Bounding an observable with 2-RDM conditions: 6 electrons in 6 orbitals of vinylcyclopropane with its C1–H7 bond stretched to 1.45 Å

Vinylcyclopropane (C₅H₈, SMILES C=CC1CC1, with its heavy atoms numbered from the left), with its C1–H7 bond stretched from 1.08 to 1.45 Å. Bond lengths in Å: C1–C2 1.32; C2–C3 1.47. We keep 6 electrons in 6 atom-centred combinations of RHF/6-31G orbitals, and freeze the other 32. They are 1 = sp(C2→C3), 2 = sp(C3→C2), 3 = sp(C1→H7), 4 = s(H7), 5 = p(C1), 6 = p(C2).

H = Σ h_pq E_pq + ½ Σ (pq|rs)(E_pq E_rs − δ_qr E_ps), where E_pq = a_p†a_q + b_p†b_q, and a and b annihilate up and down electrons. Our bounds are for this finite model, defined by these rounded integrals, with h_pq = h_qp, (pq|rs) = (qp|rs) = (rs|pq) and all others zero. All energies are in millihartree.
h11 = −2316, h22 = −1961, h33 = −2230, h44 = −1753, h55 = −2062, h66 = −2125, h12 = −517, h13 = −53, h14 = 13, h23 = 11, h24 = −7, h34 = −225, h56 = −116
(11|11) = 824, (11|22) = 514, (11|33) = 309, (11|44) = 210, (11|55) = 315, (11|66) = 618, (22|22) = 822, (22|33) = 231, (22|44) = 189, (22|55) = 234, (22|66) = 381, (33|33) = 735, (33|44) = 408, (33|55) = 576, (33|66) = 312, (44|44) = 730, (44|55) = 316, (44|66) = 206, (55|55) = 597, (55|66) = 330, (66|66) = 618
(12|12) = 14, (13|13) = 2, (15|15) = 1, (16|16) = 68, (25|25) = 1, (26|26) = 2, (34|34) = 10, (35|35) = 57, (36|36) = 1, (45|45) = 3, (56|56) = 6
(11|12) = 16, (11|13) = −14, (11|14) = 4, (11|23) = −2, (11|24) = −2, (11|34) = −6, (11|56) = −20, (22|12) = 15, (22|13) = −8, (22|14) = 2, (22|23) = −6, (22|24) = −2, (22|56) = −9, (33|12) = −2, (33|13) = −9, (33|14) = 2, (33|23) = 8, (33|24) = −1, (33|34) = −11, (33|56) = −16, (44|12) = 1, (44|13) = −5, (44|14) = 2, (44|23) = 4, (44|24) = 1, (44|34) = 1, (44|56) = −4, (55|12) = −3, (55|13) = −2, (55|14) = 1, (55|23) = 5, (55|24) = −1, (55|34) = −16, (55|56) = −11, (66|12) = −1, (66|13) = −4, (66|14) = 2, (66|23) = −1, (66|24) = −2, (66|34) = −7, (66|56) = −13
(12|13) = −1, (12|34) = 1, (12|56) = 1, (13|56) = 1, (15|16) = −6, (15|35) = −1, (15|36) = 1, (16|25) = 2, (16|26) = 3, (16|35) = 5, (16|36) = −3, (16|45) = 1, (16|46) = −2, (26|35) = 1, (34|56) = 1, (35|36) = −5, (35|45) = 2, (35|46) = 1

We want two-sided bounds on A = q1q5, a charge correlation of sp(C2→C3) and p(C1), in the lowest singlet. Which conditions matter for it? The variational 2-RDM (two-electron reduced density matrix) lower bound, or bootstrap, is a semidefinite program. Its unknowns are the one- and two-body moments (expectation values), and it minimizes ⟨H⟩ under conditions that the true state meets. The moments that it finds, the minimizer, need not be those of any state. They can be taken real, and averaged over spin rotations and the changes of orbitals' signs that leave H unchanged. We start with the sum rules ⟨N⟩ = 6, ⟨E_pq N⟩ = 6⟨E_pq⟩ and ⟨S²⟩ = 0, and with ⟨O†O⟩ ≥ 0 for every O that removes two electrons (the P condition), adds two (Q) or moves one (G). To bound A, we minimize ⟨A⟩ or ⟨−A⟩ instead, with the ceiling ⟨H⟩ ≤ −8826.61, which is just above the energy of the trial state. At each step we try further conditions, going on to larger ones, up to a limit, if none gains much. We shortlist them by their results, and from that list keep the cheapest that narrows the range at least half as much as the best. Tables also give the gain in the energy bound.

For orbital 1, say, α1 = a1†a1, β1 = b1†b1, α1′ = 1 − α1, n1 = E11, m1 = 2 − n1, q1 = n1 − 1, and S1 is its spin. A configuration lists the number of electrons in each orbital. We compare with a trial state, here the lowest singlet eigenvector, at −8826.619. Its main configurations, with their weights rounded down, are 111111 25.4%, 021111 9.4%, 201111 9.2%, 112011 7.5%, 111120 6.5%, 110211 6.1%. Numbers are computed in floating point unless they are called proved. Proved bounds are rounded outwards. Unproved energies and gains can be off by 1 in their last digit, as we round them so that they add up. Working uses the printed numbers, an expectation value given without working uses the unrounded moments, and a 0 may be a small number rounded.

The trial state has ⟨A⟩ = 0.0220. Adding λA to H, made Hermitian, would change its energy by λ⟨A⟩ − ½χλ² to second order, with χ = 0.169 per hartree. So actual states with a small extra energy g can shift ⟨A⟩ by about √(2χg). P, Q and G bound the energy by −8831.695, which is g = 5.085 below the ceiling, and that suggests a range of ±0.0415. Diagonalizing H + λA for all λ shows that actual singlet states within that g shift it by −0.0410 and +0.0427 at most.

Step 1. The range is −0.0163 to 0.0677, a width of 0.0840. We always look at the end that is further from the trial state's value. Here that is the upper end, the minimizer of ⟨−A⟩. We show a few of the moments, rounded, in units of 10⁻⁴. We mostly pick ones that differ a lot from the trial state's, or that A or a test below depends on.
moment | meaning | trial state | minimizer
q1q5 | excess electrons in sp(C2→C3) times excess electrons in p(C1) | 220 | 677
S3·S4 | spin correlation of sp(C1→H7) and s(H7) | −4812 | −4858
S3·S5 | spin correlation of sp(C1→H7) and p(C1) | 258 | 404
S4·S6 | spin correlation of s(H7) and p(C2) | 260 | 410
E31 | an electron from sp(C2→C3) to sp(C1→H7) | 718 | 856
E42 | an electron from sp(C3→C2) to s(H7) | −688 | −829
E41m1 | an electron from sp(C2→C3) to s(H7), times holes in sp(C2→C3) | −100 | −236
Against the trial state, the minimizer changes the terms of H that move no electrons by −6.98. Among the others, it saves most on moving an electron from sp(C2→C3) to sp(C1→H7) (−2.29).

In the first two steps we search separately for broken equations ⟨[H, E_pq]⟩ = 0, and may reserve a numbered test for one of them, even if other kinds of test promise more. To find the other numbered tests, we scan thousands of simple inequalities at the minimizer, and pick a few that it breaks, favouring short ones with a large estimated gain.

(1) An eigenstate's energy doesn't change to first order when sp(C2→C3) is rotated into s(H7), so ⟨[H, E41]⟩ = 0. We write out the commutator's largest terms, with the moments as plain numbers, and add the others last.
⟨[H, E41]⟩ = ⟨90 E43 + 492 E42 − 253 E31 + 614 E41m1 − 12 E21 − 412 E41q6 − 688 E41 + …⟩ = 90(0.9423) + 492(−0.0829) − 253(0.0856) + 614(−0.0236) − 12(0.9753) − 412(−0.0284) − 688(−0.0116) + (−22.3) ≈ −6.45, which is impossible.

Erdahl's T2 condition is ⟨O†O + OO†⟩ ≥ 0 for any sum O of products of a creator followed by two annihilators. The three-body terms cancel.
(2) This tests the amplitude for moving an electron from sp(C2→C3) to s(H7) with the T2 operators u = b3†a3a4, v = b3†a1a3 and w = b6†a4a6, writing (u,v) for ⟨u†v + vu†⟩.
(u,u) = ⟨α3β3′α4 + α3′β3α4′⟩ = ⟨β3 − α3β3 + α3α4 − β3α4⟩ = 5175 − 1927 + 23 − 3262 = 9
(v,v) = ⟨α1α3β3′ + α1′α3′β3⟩ = ⟨β3 + α1α3 − α1β3 − α3β3⟩ = 5175 + 2545 − 2553 − 1927 = 3240
(w,w) = ⟨α4α6β6′ + α4′α6′β6⟩ = ⟨β6 + α4α6 − α4β6 − α6β6⟩ = 4773 + 2364 − 2090 − 1446 = 3601
(u,v) = ⟨−a4†a1α3 + a4†a1β3⟩ = −(−234) + (−42) = 192
(u,w) = ⟨a3†b6†b3a6⟩ = 268
(v,w) = 0
For O = 15u − v − w, (O,O) = 225(9) + 3240 + 3601 − 30(192) − 30(268) + 2(0) = −4934, which is impossible. The trial state gives 1550.

T1 is like T2, but for products of three annihilators. T2′ extends T2 by letting each of its two squares add its own single annihilators, on any of the same orbitals, to O. Braces limit O to some orbitals. Three sets in braces give the orbitals for each of O's three factors. We can ask that a few orbitals have a positive reduced density matrix, with only the electron numbers and spins that the other orbitals can complete. Its higher moments are new unknowns, shared with any other condition on those orbitals. The Brillouin conditions are ⟨[H, E_pq]⟩ = 0, which holds in any eigenstate.
A condition's cost is its number of Lagrange multipliers: one for an equation or inequality, and r(r + 1)/2 for each spin block with r rows, which makes 2034 for P, Q and G.
To search for good orbitals for a type of condition, we estimate the gains of many choices for the end that we look at, solve with up to three of the most promising, and list the best for that end. Other candidates may just take the orbitals of a numbered test. In all we solve with 16 conditions, and list 8.
condition | cost | energy gain | least ⟨A⟩ | greatest ⟨A⟩ | width
(2) alone | 1 | 0.700 | −0.0141 | 0.0642 | 0.0783
(1) alone | 1 | 0.000 | −0.0162 | 0.0675 | 0.0837
(2) with any coefficients | 6 | 0.724 | −0.0140 | 0.0640 | 0.0780
Brillouin conditions | 15 | 0.000 | −0.0156 | 0.0667 | 0.0823
T1 on {3,5,6} | 37 | 0.648 | −0.0142 | 0.0650 | 0.0792
T2 on {3,4}†{5,6}{5,6} | 39 | 1.038 | −0.0123 | 0.0635 | 0.0758
density matrix of {3,5,6} | 105 | 1.493 | −0.0103 | 0.0606 | 0.0709
T2′ on {3,4}†{5,6}{5,6} | 139 | 1.069 | −0.0121 | 0.0634 | 0.0755
The Brillouin conditions close 0% of the energy gap, and 2% of the range. We keep T2 on {3,4}†{5,6}{5,6}.

Step 2. We look at the upper end, the minimizer of ⟨−A⟩.
moment | meaning | trial state | minimizer
q1q5 | excess electrons in sp(C2→C3) times excess electrons in p(C1) | 220 | 635
q1q6 | excess electrons in sp(C2→C3) times excess electrons in p(C2) | −223 | −636
q3q5 | excess electrons in sp(C1→H7) times excess electrons in p(C1) | −248 | −366
q3q6 | excess electrons in sp(C1→H7) times excess electrons in p(C2) | 245 | 363
E31 | an electron from sp(C2→C3) to sp(C1→H7) | 718 | 850

(3) This tests the amplitude for moving two electrons from sp(C2→C3) and sp(C3→C2) to sp(C1→H7) and s(H7) with the T2 operators u = b6†a3a4, v = b6†a1a2 and w = b3†a3a5.
(u,u) = ⟨α3α4β6′ + α3′α4′β6⟩ = ⟨β6 + α3α4 − α3β6 − α4β6⟩ = 4771 + 29 − 2681 − 2115 = 4
(v,v) = ⟨α1α2β6′ + α1′α2′β6⟩ = ⟨β6 + α1α2 − α1β6 − α2β6⟩ = 4771 + 18 − 2169 − 2594 = 26
(w,w) = ⟨α3β3′α5 + α3′β3α5′⟩ = ⟨β3 − α3β3 + α3α5 − β3α5⟩ = 5174 − 1943 + 2718 − 2501 = 3448
(u,v) = ⟨a3†a4†a2a1⟩ = −22
(u,w) = ⟨−a5†b6†b3a4⟩ = −200
(v,w) = 0
For O = 20u + 10v + w, (O,O) = 400(4) + 100(26) + 3448 + 400(−22) + 40(−200) + 20(0) = −9152, which is impossible. The trial state gives 3397.

(4) X = α3 + α4 + α5 − 1 takes integer values, so X(X − 1) ≥ 0.
⟨½X(X − 1)⟩ = ⟨1 − α3 − α4 − α5 + α3α4 + α3α5 + α4α5⟩ = −2, which is impossible. The trial state gives 10.1.

Doublet or quartet limits O to that spin.
We solve with 25 conditions, and list 10. From a long list like this one we also drop some at random, but never the best of all for that end.
condition | cost | energy gain | least ⟨A⟩ | greatest ⟨A⟩ | width
(4) alone | 1 | 0.000 | −0.0123 | 0.0635 | 0.0758
(3) with any coefficients | 6 | 0.291 | −0.0113 | 0.0613 | 0.0726
Brillouin conditions | 15 | 0.001 | −0.0116 | 0.0625 | 0.0741
(4) for every choice of orbitals | 20 | 0.000 | −0.0123 | 0.0635 | 0.0758
quartet T2 on {6}†{1,3,4}{2,3,4} | 21 | 0.137 | −0.0121 | 0.0622 | 0.0743
T2 on {1,2} | 39 | 0.000 | −0.0123 | 0.0635 | 0.0758
quartet T1 | 210 | 0.887 | −0.0084 | 0.0578 | 0.0662
T1 on {1,2,3,6} | 220 | 1.170 | −0.0084 | 0.0569 | 0.0653
quartet T2 on {1,3,6}†{1,3,4,5}{2,3,4,5} | 465 | 0.823 | −0.0092 | 0.0581 | 0.0673
T2′ on {1,2,3,4,5}†{1}{2,3} | 520 | 0.443 | −0.0117 | 0.0601 | 0.0718
We keep quartet T1.

Step 3. We look at the upper end, the minimizer of ⟨−A⟩.
moment | meaning | trial state | minimizer
q1q5 | excess electrons in sp(C2→C3) times excess electrons in p(C1) | 220 | 578
q1q6 | excess electrons in sp(C2→C3) times excess electrons in p(C2) | −223 | −577
q5q6 | excess electrons in p(C1) times excess electrons in p(C2) | −3173 | −3311
E53² | a pair from sp(C1→H7) to p(C1) | −60 | −258
E53E64 | electrons from sp(C1→H7) to p(C1) and from s(H7) to p(C2) | 95 | 423

(5) This tests the amplitude for moving two electrons from sp(C1→H7) and s(H7) to p(C1) and p(C2) with the T1 operators u = a5a6b6, v = a5b5a6 and w = a3b4a6.
(u,u) = ⟨α5α6β6 + α5′α6′β6′⟩ = ⟨1 − α5 − α6 − β6 + α5α6 + α5β6 + α6β6⟩ = 0
(v,v) = ⟨α5β5α6 + α5′β5′α6′⟩ = ⟨1 − α5 − β5 − α6 + α5β5 + α5α6 + β5α6⟩ = 1
(w,w) = ⟨α3β4α6 + α3′β4′α6′⟩ = ⟨1 − α3 − β4 − α6 + α3β4 + α3α6 + β4α6⟩ = 3043
(u,v) = ⟨b6†b5 − b6†b5α5 − b6†b5α6⟩ = 9
(u,w) = ⟨−a5†b6†b4a3⟩ = −217
(v,w) = ⟨a5†b5†b4a3⟩ = −10
For O = 18u − 7v + w, (O,O) = 324(0) + 49(1) + 3043 − 252(9) + 36(−217) − 14(−10) = −6848, which is impossible. The trial state gives 2303.

(6) This tests the amplitude for moving two electrons from sp(C1→H7) and p(C1) to s(H7) and p(C2) with the T2 operators u = b3†a5a6, v = b5†a4a5 and w = b6†a3a5.
(u,u) = ⟨β3′α5α6 + β3α5′α6′⟩ = ⟨β3 − β3α5 − β3α6 + α5α6⟩ = 5177 − 2517 − 2663 + 5 = 2
(v,v) = ⟨α4α5β5′ + α4′α5′β5⟩ = ⟨β5 + α4α5 − α4β5 − α5β5⟩ = 5219 + 2512 − 2708 − 1876 = 3147
(w,w) = ⟨α3α5β6′ + α3′α5′β6⟩ = ⟨β6 + α3α5 − α3β6 − α5β6⟩ = 4775 + 2701 − 2663 − 3333 = 1480
(u,v) = ⟨a6†b5†b3a4⟩ = 217
(u,w) = ⟨a6†b6†b3a3⟩ = −98
(v,w) = ⟨−a4†b6†b5a3⟩ = −2016
For O = 7u − v − w, (O,O) = 49(2) + 3147 + 1480 − 14(217) − 14(−98) + 2(−2016) = −973, which is impossible. The trial state gives 514.

We solve with 24 conditions, and list 10.
condition | cost | energy gain | least ⟨A⟩ | greatest ⟨A⟩ | width
(6) alone | 1 | 0.112 | −0.0083 | 0.0567 | 0.0650
(5) with any coefficients | 6 | 0.152 | −0.0082 | 0.0564 | 0.0646
Brillouin conditions | 15 | 0.000 | −0.0081 | 0.0576 | 0.0657
T1 on {6}{3,5}{4,5,6} | 51 | 0.165 | −0.0081 | 0.0563 | 0.0644
density matrix of {3,5,6} | 105 | 0.500 | −0.0060 | 0.0539 | 0.0599
T2 on {3,5,6}†{5}{3,4,6} | 216 | 0.172 | −0.0082 | 0.0561 | 0.0643
quartet T2 on {2,3,5,6}†{3,5,6}{4,5,6} | 300 | 0.317 | −0.0068 | 0.0552 | 0.0620
density matrices of {1,2,3}, {1,5,6}, {3,5,6} and {4,5,6} | 420 | 0.897 | −0.0032 | 0.0521 | 0.0553
quartet T2 on {1,4,5,6}†{1,4,5,6}{3,4,5,6} | 820 | 1.070 | −0.0021 | 0.0521 | 0.0542
T1 on {1,2,3,5,6} | 875 | 1.678 | 0.0012 | 0.0473 | 0.0461
We keep the density matrices of {1,2,3}, {1,5,6}, {3,5,6} and {4,5,6}.

Step 4. We look at the upper end, the minimizer of ⟨−A⟩.
moment | meaning | trial state | minimizer
q1q5 | excess electrons in sp(C2→C3) times excess electrons in p(C1) | 220 | 521
q1q6 | excess electrons in sp(C2→C3) times excess electrons in p(C2) | −223 | −524
S1·S6 | spin correlation of sp(C2→C3) and p(C2) | 159 | 212
E31 | an electron from sp(C2→C3) to sp(C1→H7) | 718 | 766
E65 | an electron from p(C1) to p(C2) | 9233 | 9241

(7) This tests the amplitude for moving an electron from sp(C3→C2) to sp(C1→H7) with the T1 operators u = a1a2b6, v = a1a3b6 and w = b1a2a6.
(u,u) = ⟨α1α2β6 + α1′α2′β6′⟩ = ⟨1 − α1 − α2 − β6 + α1α2 + α1β6 + α2β6⟩ = 11
(v,v) = ⟨α1α3β6 + α1′α3′β6′⟩ = ⟨1 − α1 − α3 − β6 + α1α3 + α1β6 + α3β6⟩ = 2426
(w,w) = ⟨β1α2α6 + β1′α2′α6′⟩ = ⟨1 − β1 − α2 − α6 + β1α2 + β1α6 + α2α6⟩ = 2715
(u,v) = ⟨−a3†a2 + a3†a2α1 + a3†a2β6⟩ = −157
(u,w) = ⟨−a1†b6†b1a6⟩ = 141
(v,w) = 0
For O = 17u + v − w, (O,O) = 289(11) + 2426 + 2715 + 34(−157) − 34(141) − 2(0) = −1812, which is impossible. The trial state gives 1168.

We solve with 22 conditions, and list 10.
condition | cost | energy gain | least ⟨A⟩ | greatest ⟨A⟩ | width
(7) alone | 1 | 0.207 | −0.0021 | 0.0511 | 0.0532
Brillouin conditions | 15 | 0.005 | −0.0030 | 0.0520 | 0.0550
doublet T2 on {1,2,3,4}†{5,6}{5,6} | 136 | 0.095 | −0.0022 | 0.0515 | 0.0537
T2 on {1,2,3,4}†{5,6}{5,6} | 146 | 0.095 | −0.0022 | 0.0515 | 0.0537
T1 on {1,2,3,6} | 220 | 0.369 | −0.0010 | 0.0502 | 0.0512
density matrices of {1,2,4}, {1,3,4} and {2,3,4} | 315 | 0.065 | −0.0026 | 0.0516 | 0.0542
density matrix of {1,3,5,6} | 860 | 1.257 | 0.0055 | 0.0427 | 0.0372
T1 on {1,2,3,5,6} | 875 | 1.101 | 0.0037 | 0.0443 | 0.0406
quartet T2 on {1,2,3,4,5,6}†{1,5}{2,3,5,6} | 903 | 0.737 | 0.0013 | 0.0474 | 0.0461
doublet T2 on {2,3,5,6}†{2}{1,2,3,4,5,6} | 990 | 0.630 | 0.0009 | 0.0491 | 0.0482
We keep the density matrix of {1,3,5,6}.

Step 5. We look at the upper end, the minimizer of ⟨−A⟩.
moment | meaning | trial state | minimizer
q1q5 | excess electrons in sp(C2→C3) times excess electrons in p(C1) | 220 | 427
q1q6 | excess electrons in sp(C2→C3) times excess electrons in p(C2) | −223 | −433
S1·S5 | spin correlation of sp(C2→C3) and p(C1) | −167 | −187
E31 | an electron from sp(C2→C3) to sp(C1→H7) | 718 | 772
E65 | an electron from p(C1) to p(C2) | 9233 | 9240

(8) This tests the amplitude for moving an electron from sp(C3→C2) to sp(C1→H7) with the T2 operators u = b5†a1a2, v = b5†a1a3 and w = b6†a2a3.
(u,u) = ⟨α1α2β5′ + α1′α2′β5⟩ = ⟨β5 + α1α2 − α1β5 − α2β5⟩ = 10
(v,v) = ⟨α1α3β5′ + α1′α3′β5⟩ = ⟨β5 + α1α3 − α1β5 − α3β5⟩ = 2429
(w,w) = ⟨α2α3β6′ + α2′α3′β6⟩ = ⟨β6 + α2α3 − α2β6 − α3β6⟩ = 2219
(u,v) = ⟨a3†a2α1 − a3†a2β5⟩ = −169
(u,w) = ⟨a1†b6†b5a3⟩ = 124
(v,w) = ⟨−a1†b6†b5a2⟩ = −2093
For O = 17u + 2v + w, (O,O) = 289(10) + 4(2429) + 2219 + 68(−169) + 34(124) + 4(−2093) = −823, which is impossible. The trial state gives 799.

We solve with 23 conditions, and list 10.
condition | cost | energy gain | least ⟨A⟩ | greatest ⟨A⟩ | width
(8) alone | 1 | 0.005 | 0.0055 | 0.0425 | 0.0370
Brillouin conditions | 15 | 0.002 | 0.0056 | 0.0427 | 0.0371
T2 on {5,6}†{1,2}{2,3} | 126 | 0.068 | 0.0058 | 0.0419 | 0.0361
T1 on {1,2,3,6} | 220 | 0.083 | 0.0057 | 0.0414 | 0.0357
T2 on {1,2,4} | 423 | 0.005 | 0.0055 | 0.0427 | 0.0372
T2′ on {1,2,4} | 606 | 0.006 | 0.0055 | 0.0427 | 0.0372
T2 on {1,5}†{1,2,3}{1,5,6} | 731 | 0.043 | 0.0055 | 0.0419 | 0.0364
density matrix of {1,2,3,6} | 860 | 0.502 | 0.0097 | 0.0359 | 0.0262
T1 on {1,2,3,5,6} | 875 | 0.306 | 0.0076 | 0.0389 | 0.0313
quartet T2 on {1,2,5,6}†{1,3,4,5,6}{2,3,4,5,6} | 1830 | 0.332 | 0.0082 | 0.0386 | 0.0304
We keep the density matrix of {1,2,3,6}.

For comparison, we add whole conditions to P, Q and G in place of ours.
condition | cost | energy gap | width | width with the Brillouin conditions too
all of T1 | 2695 | 0.586 | 0.0290 | 0.0288
all of T2′ | 30201 | 0.090 | 0.0116 | 0.0116

For the conditions that we kept, the Lagrange multipliers write A and −A as constants plus terms with nonnegative expectation values (sum-of-squares certificates, too long to print). Rounding them and the trial state, checking in exact arithmetic and rounding the result outwards proves 0.0097 ≤ ⟨A⟩ ≤ 0.0360.